Building a superpotential for a Coulomb-plus-square-root potential for strangeonium, one function at a time

In the continuum in three dimensions, H = −2∇² + V(r), in GeV and GeV⁻¹, for two quarks of mass 0.5, with V(r) = −0.35/r + 0.7√r. Bound the lowest level E with ℓ = 2 and with ℓ = 4 by factorizing H. Errors are relative to the kinetic energy.

Bounds are rounded outwards (lower ones down, upper ones up). Errors come from the printed numbers, unless stated otherwise.

For ℓ = 2 and any φ(r), let A = d/dr − 3/r + φ. On reduced radial functions H = 2A†A + L, where L = V + 2(φ′ + 6φ/r − φ²), so E ≥ inf L (Barta), as A†A ≥ 0. If the solution of Au = 0 has a finite norm and energy, it gives the upper bound ⟨L⟩. Maximizing inf L is a convex problem. Of 28 candidate terms, each step adds the one that does best and can be rounded and proved in interval arithmetic, with near ties going to the shorter formula. A few of the others, picked by rank, are compared with it, using unrounded and uncertified optima. The tables give each step's bounds, L at a few radii, and the time to round and prove the lower bound. Errors are measured from the middle of the node count's interval.

1. Alone, a constant leaves an error of 18%. Using 1/(20 + r) instead would make it 1.4 times as large, and using e^(−0.05r) instead would make it 1.6 times as large. With φ = 0.5, L = 5.65/r − 0.5 + 0.7√r ≥ 2.153, tightest at r ≈ 6.4. Here u = r³ exp(−0.5r).
2. Adding e^(−0.1r) removes 98% of the error. That gain would be 98% as large with r/(400 + r²), 96% with r/√(100 + r²) and under 1% with 1/r. With φ = 0.887 − 0.787e^(−0.1r), L = 10.294/r − 1.573538 + 0.7√r − 9.444e^(−0.1r)/r + 2.949676e^(−0.1r) − 1.238738e^(−0.2r) ≥ 2.2378, tightest at r ≈ 4.2 and 8.4. Here u = r³ exp(−0.887r − 7.87e^(−0.1r)).
3. Adding r e^(−0.0025r²) removes 59% of the error. That gain would be 59% as large with r/(400 + r²), 18% with 1/(20 + r) and under 1% with 1/r. With φ = 1.09 − 1.0015e^(−0.1r) − 0.0155r e^(−0.0025r²), L = 12.73/r − 2.3762 + 0.7√r − 0.217e^(−0.0025r²) + 0.06758r e^(−0.0025r²) + 0.000155r²e^(−0.0025r²) − 0.0004805r²e^(−0.005r²) − 12.018e^(−0.1r)/r + 4.56684e^(−0.1r) − 0.062093r e^(−0.0025r(40 + r)) − 2.0060045e^(−0.2r) ≥ 2.23864, tightest at r ≈ 4.3 and 8.3.
4. Adding r e^(−0.25r²) removes 53% of the error. That gain would be 27% as large with r^(1/4). With φ = 1.092 − 1.0046e^(−0.1r) − 0.01563r e^(−0.0025r²) − 0.0084r e^(−0.25r²), φ′ = 0.10046e^(−0.1r) + 0.00007815(r² − 200)e^(−0.0025r²) + 0.0042(r² − 2)e^(−0.25r²) and L ≥ 2.23895, tightest at r ≈ 4.8 and 8.2.

A validated node count gives 2.239229814 < E < 2.239229816, with a kinetic energy near 0.482.
step | lower | error | upper | error | L(2) | L(4.7) | L(6.7) | L(9.1) | L(10) | time
1 | 2.153 | 18% | 2.261 | 4.5% | 3.315 | 2.220 | 2.155 | 2.233 | 2.279 | 4 ms
2 | 2.2378 | 0.30% | 2.239250 | 0.0042% | 2.2820 | 2.2381 | 2.2385 | 2.2382 | 2.2395 | 20 ms
3 | 2.23864 | 0.12% | 2.2392325 | 0.00056% | 2.2704 | 2.23877 | 2.23892 | 2.23876 | 2.23918 | 50 ms
4 | 2.23895 | 0.058% | 2.23923037 | 0.00012% | 2.24155 | 2.23896 | 2.23912 | 2.23909 | 2.23949 | 0.1 s

Refitting without one term multiplies the final unrounded error by 14 (a constant), 12 (e^(−0.1r)), 3.4 (r e^(−0.0025r²)) and 2.1 (r e^(−0.25r²)). At step 3 the dual optimum (uncertified), the lowest-energy distribution that these terms can't rule out, puts probabilities 0.366, 0.631 and 0.003 at r ≈ 4.31, 8.28 and 23.2. Its ⟨r⟩ ≈ 6.87 and ⟨V⟩ ≈ 1.76 compare with the true 6.88 and 1.76.

For ℓ = 4, L = V + 2(φ′ + 10φ/r − φ²).

1. Alone, a constant leaves an error of 11%. Using 1/(50 + r) instead would make it 1.3 times as large, and using e^(−0.02r) instead would make it 1.3 times as large. With φ = 0.5, L = 9.65/r − 0.5 + 0.7√r ≥ 2.672, tightest at r ≈ 9.1. Here u = r⁵ exp(−0.5r).
2. Adding r e^(−0.02r) removes 96% of the error. That gain would be 97% as large with r/(25 + r²). With φ = 0.165 + 0.04504r e^(−0.02r), L = 2.95/r − 0.05445 + 0.7√r + 0.99088e^(−0.02r) − 0.031528r e^(−0.02r) − 0.0040572032r²e^(−0.04r) ≥ 2.7346, tightest at r ≈ 8.7 and 18. Here u = r⁵ exp(−0.165r + 112.6e^(−0.02r) + 2.252r e^(−0.02r)).
3. Adding r/√(25 + r²) removes 96% of the error. That gain would be 99.9% as large with r e^(−0.5r). With φ = 0.0488 + 0.04208r e^(−0.02r) + 0.15521r/√(25 + r²), φ′ = 0.0008416(50 − r)e^(−0.02r) + 3.88025/(25 + r²)^(3/2) and L ≥ 2.73713, tightest at r ≈ 8.2 and 13.

A validated node count gives 2.737244973 < E < 2.737244974, with a kinetic energy near 0.570.
step | lower | error | upper | error | L(5) | L(7.6) | L(9.9) | L(13) | L(20) | time
1 | 2.672 | 11% | 2.761 | 4.2% | 2.995 | 2.700 | 2.677 | 2.766 | 3.113 | 4 ms
2 | 2.7346 | 0.46% | 2.737300 | 0.0097% | 2.7717 | 2.7359 | 2.7352 | 2.7367 | 2.7359 | 20 ms
3 | 2.73713 | 0.020% | 2.73724521 | 0.000041% | 2.73794 | 2.73716 | 2.73720 | 2.73713 | 2.74533 | 60 ms

At step 3 the dual optimum (uncertified), the lowest-energy distribution that these terms can't rule out, puts probabilities 0.0074, 0.6252 and 0.3674 at r ≈ 3.01, 8.28 and 13.3. Its ⟨r⟩ ≈ 10.1 and ⟨V⟩ ≈ 2.17 compare with the true 10.1 and 2.17.

These factorizations alone put the excitation energy between 0.49789 and 0.49830.